Replacing the long-range repulsion in an acyclic C₁₂H₁₄ hydrocarbon by a short-range lower bound

The molecule is C₁₂H₁₄, with the SMILES C=CC=CC=CC(C=C)=CC=C. Its 12 carbons, numbered in that order, have one π orbital each, and the 11 bonds are 1–2–…–9, 10–11–12 and 7–10. The Hamiltonian is H = −t Σ hᵢⱼ + U Σ nᵢ↑nᵢ↓ + Σ Vᵢⱼ(nᵢ − 1)(nⱼ − 1), where hᵢⱼ = Σσ (c†ᵢσ cⱼσ + h.c.) hops along a bond. Here t = 2.4 eV and U = 11.26 eV. The geometry is idealized as flat, with bonds of 1.4 Å and 120° angles; 1–2–3–4, 2–3–4–5, 3–4–5–6, 4–5–6–7, 5–6–7–8, 10–7–8–9, 6–7–10–11 and 7–10–11–12 are trans. The last sum has each pair of atoms once. At r Å apart, Vᵢⱼ is Ohno's form U/√(1 + (Ur/14.4)²) rounded to 0.01 eV, which at the shortest distances gives 7.59 eV at 1.40 Å, 5.25 eV at 2.425 Å and 4.68 eV at 2.80 Å.

E₀ is the lowest energy of this finite Pariser–Parr–Pople model with 12 π electrons. How much of the repulsion can a short-range model keep, while staying below it as an operator?

Bounds are rounded outwards (lower ones down, upper ones up), and the uniform repulsion W is rounded down. Errors come from the printed numbers.

Up to one-body terms the repulsion is ½Σᵢⱼ Vᵢⱼnᵢnⱼ, with Vᵢᵢ = U. Some of its rows are:
atom 1: 11.26, 7.59, 5.25, 3.67, 2.87, 2.31, 1.95, 1.67, 1.63, 1.92, 1.63, 1.55
atom 2: 7.59, 11.26, 7.59, 5.25, 3.67, 2.87, 2.31, 1.95, 1.92, 2.20, 1.82, 1.69
atom 3: 5.25, 7.59, 11.26, 7.59, 5.25, 3.67, 2.87, 2.31, 2.20, 2.77, 2.20, 2.02
atom 4: 3.67, 5.25, 7.59, 11.26, 7.59, 5.25, 3.67, 2.87, 2.77, 3.28, 2.51, 2.20
atom 5: 2.87, 3.67, 5.25, 7.59, 11.26, 7.59, 5.25, 3.67, 3.28, 4.68, 3.28, 2.77
atom 6: 2.31, 2.87, 3.67, 5.25, 7.59, 11.26, 7.59, 5.25, 4.68, 5.25, 3.67, 2.87

Put xᵢ = nᵢ − 1, so that Σxᵢ = 0; all eigenvalues below are on such neutral vectors. If V − W is positive semidefinite on them, dropping ½x·(V − W)x can only lower the energy. This is Onsager's argument, and it leaves the repulsion W and a one-body potential. The simpler model's ground state, tried in the full H, also gives an upper bound. A uniform on-site W can be as large as V's least eigenvalue, 1.863 eV, whose charge pattern is (−0.001, 0.01, 0.02, −0.09, 0.24, −0.39, 0.63, −0.37, 0.17, −0.40, 0.23, −0.06). With W = 1.86 eV, the dropped term's mean in H's numerical ground state is spread over V's eigenvectors as follows.

eigenvalue v | ⟨x²⟩ along it | ½(v − 1.86)⟨x²⟩
1.863 | 0.6960 | 0.001
2.459 | 0.6429 | 0.193
2.740 | 0.5689 | 0.250
2.931 | 0.5367 | 0.287
3.570 | 0.5517 | 0.472
4.173 | 0.4808 | 0.556
5.831 | 0.2874 | 0.571
7.559 | 0.1933 | 0.551
11.577 | 0.0985 | 0.479
14.167 | 0.0897 | 0.552
22.958 | 0.0372 | 0.392

A small semidefinite program then chooses, for each of three ranges, a W that is positive semidefinite on neutral vectors and makes that mean nearly least, and V − W ⪰ 0 is checked exactly after rounding. The table has each entry where some W isn't 0.

atom or pair | V | W on-site | W up to one bond | W up to two bonds
1 | 11.26 | 5.73 | 7.73 | 8.48
2 | 11.26 | 0.66 | 4.95 | 7.18
3 | 11.26 | 3.00 | 2.42 | 6.08
4 | 11.26 | 2.17 | 4.40 | 5.64
5 | 11.26 | 1.59 | 3.78 | 5.12
6 | 11.26 | 2.76 | 3.29 | 5.18
7 | 11.26 | 0.16 | 3.94 | 4.77
8 | 11.26 | 1.97 | 3.78 | 4.70
9 | 11.26 | 3.92 | 5.36 | 5.98
10 | 11.26 | 3.37 | 4.15 | 5.84
11 | 11.26 | 0.12 | 3.82 | 6.67
12 | 11.26 | 5.62 | 5.90 | 8.64
1–2 | 7.59 | 0 | 2.96 | 4.30
2–3 | 7.59 | 0 | 0.52 | 3.09
3–4 | 7.59 | 0 | 0.64 | 2.35
4–5 | 7.59 | 0 | 1.43 | 2.40
5–6 | 7.59 | 0 | 0.48 | 2.03
6–7 | 7.59 | 0 | 1.10 | 1.78
7–8 | 7.59 | 0 | 0.90 | 1.75
7–10 | 7.59 | 0 | 1.21 | 1.92
8–9 | 7.59 | 0 | 1.26 | 2.07
10–11 | 7.59 | 0 | 0.80 | 2.95
11–12 | 7.59 | 0 | 1.51 | 4.32
1–3 | 5.25 | 0 | 0 | 1.55
2–4 | 5.25 | 0 | 0 | 0.71
3–5 | 5.25 | 0 | 0 | 0.73
4–6 | 5.25 | 0 | 0 | 0.77
5–7 | 5.25 | 0 | 0 | 0.10
6–8 | 5.25 | 0 | 0 | 0.14
6–10 | 5.25 | 0 | 0 | 0.43
7–9 | 5.25 | 0 | 0 | 0.38
7–11 | 5.25 | 0 | 0 | 0.40
8–10 | 5.25 | 0 | 0 | 0.47
10–12 | 5.25 | 0 | 0 | 1.64

Each interacting model's energy is certified by Barta's inequality in Lieb's cone of spin-reflection-positive states, in about 8.2 s. The best determinant found, which breaks spin symmetry with |n↑ − n↓| up to 0.49, gives −22.558 eV, which is 1.842 eV above the last row's upper bound. Errors are measured from that bound, as shares of this correlation energy.

W | largest eigenvalue of V − W | dropped term's mean in H's state | Σ⟨nᵢ↑nᵢ↓⟩ in the simpler model | E₀ ≥ | E₀ ≤ | lower bound's error
none (Hartree) | 22.96 | 8.194 | 3.00 | −34.801 | −21.797 | 565%
uniform on-site | 21.10 | 4.304 | 2.60 | −29.596 | −23.161 | 282%
on-site | 20.60 | 3.056 | 2.40 | −28.086 | −23.505 | 200%
up to one bond | 16.41 | 1.548 | 2.28 | −26.168 | −24.100 | 96%
up to two bonds | 10.68 | 0.857 | 2.19 | −25.317 | −24.331 | 50%
all of V | 0.00 | 0.000 | 2.09 | −24.401 | −24.400 | –

Cutting V off in the fluctuations x, while keeping the one-body potential, isn't safe. Taking U alone or U and the bonds' Vᵢⱼ as W leaves least eigenvalues of −9.40 and −10.20 eV in V − W, and gives energies of about −13.912 and −29.298 eV, the first of which is above E₀.